An image state outside a metal in a parallel magnetic field

The image charge is 1, so v = 0.25/z. In atomic units H = −½ d²/dz² + V on the continuum z > 0, with a hard wall at 0 and V = −v + 0.0008z², for B = 0.04 and an orbit centred on the wall. Enclose E, the third level.

Bounds are rounded outwards (lower ones down, upper ones up), and coefficients so as to lower each tangent and raise the parabola; even an exact value may get a small safety margin. Gaps and percentages come from the printed numbers.

Since V ≥ −0.25/z, the Coulomb level with two nodes, n = 3, gives E ≥ −0.25²/(2·3²) = −1/288. V is convex in 1/z, so it lies above its tangent at z = 8.2, 0.1613 − 1.133/z. Hence E ≥ 0.1613 − 1.133²/(2·3²) ≥ 0.0899. V is concave in z², so it lies below the parabola −0.0312 + 0.0008724z² that touches at z = 12. Its frequency is ω = √0.0017448, so E ≤ −0.0312 + 5.5ω ≤ 0.1986.

Some values, each from the unrounded v:
z | V | tangent | parabola
0.3 | −0.833 | −3.62 | −0.0311
1 | −0.249 | −0.972 | −0.0303
3 | −0.0761 | −0.216 | −0.0233
5 | −0.0300 | −0.0653 | −0.00939
8 | 0.0200 | 0.0197 | 0.0246
10 | 0.0550 | 0.0480 | 0.0560
20 | 0.308 | 0.105 | 0.318
30 | 0.712 | 0.124 | 0.754
50 | 2.00 | 0.139 | 2.15

Temple's E ≥ ⟨H⟩ − variance/(ρ − ⟨H⟩) needs a floor ρ under all but three levels. The tangent at z = 9.5, with n = 4, gives 0.2165 − 1.622²/(2·4²) ≥ 0.1342, which is below E. Counting nodes in a staircase below V gives ρ = 0.2563.

Lehmann's and Ritz's bounds from z (1 + (α − 0.25)z)exp(−αz), with a geometric sequence of α chosen afresh in each row. The moments (uncertified) are Ritz's, and the variance is that of the mixture with the highest Temple bound. Gaps are relative to the last ⟨v⟩.
functions | first α | ratio | ⟨z⟩ | ⟨v⟩ | variance | lower | upper | gap/⟨v⟩ | seconds, given the α
3 | 0.33 | 1.3 | 10.7 | 0.0646 | 0.0049 | 0.09 | 0.21 | 2.6 | 0.03
4 | 0.4 | 1.2 | 11.6 | 0.0440 | 0.0028 | 0.147 | 0.192 | 0.99 | 0.04
5 | 0.5 | 1.2 | 9.77 | 0.0502 | 0.0016 | 0.161 | 0.182 | 0.46 | 0.04
7 | 0.4 | 1.2 | 10.1 | 0.0458 | 3.4e-4 | 0.1735 | 0.1771 | 0.079 | 0.05
10 | 0.2 | 1.2 | 10.1 | 0.0454 | 1.0e-4 | 0.1754 | 0.1765 | 0.024 | 0.07
14 | 0.3 | 1.2 | 10.1 | 0.0453 | 6.9e-6 | 0.176207 | 0.176282 | 0.0017 | 0.1
19 | 0.2 | 1.2 | 10.1 | 0.0453 | 2.1e-6 | 0.176259 | 0.176276 | 3.8e-4 | 0.1

So 0.176259 ≤ E ≤ 0.176276. Half of the variance comes from z < 18 with three functions, and from z < 17 with 19. Relative to ⟨v⟩, the earlier lower bounds fall short of the best upper one by 397% (Coulomb) and 191% (tangent).

Varying B:
B | tangent | parabola | lower | upper
0.014 | 0.02393 | 0.06416 | 0.050579 | 0.050606
0.028 | 0.0588 | 0.13596 | 0.117143 | 0.117179
0.04 | 0.0899 | 0.1986 | 0.176259 | 0.176276
0.056 | 0.1327 | 0.2827 | 0.25629 | 0.25659
0.112 | 0.2864 | 0.5802 | 0.54366 | 0.54401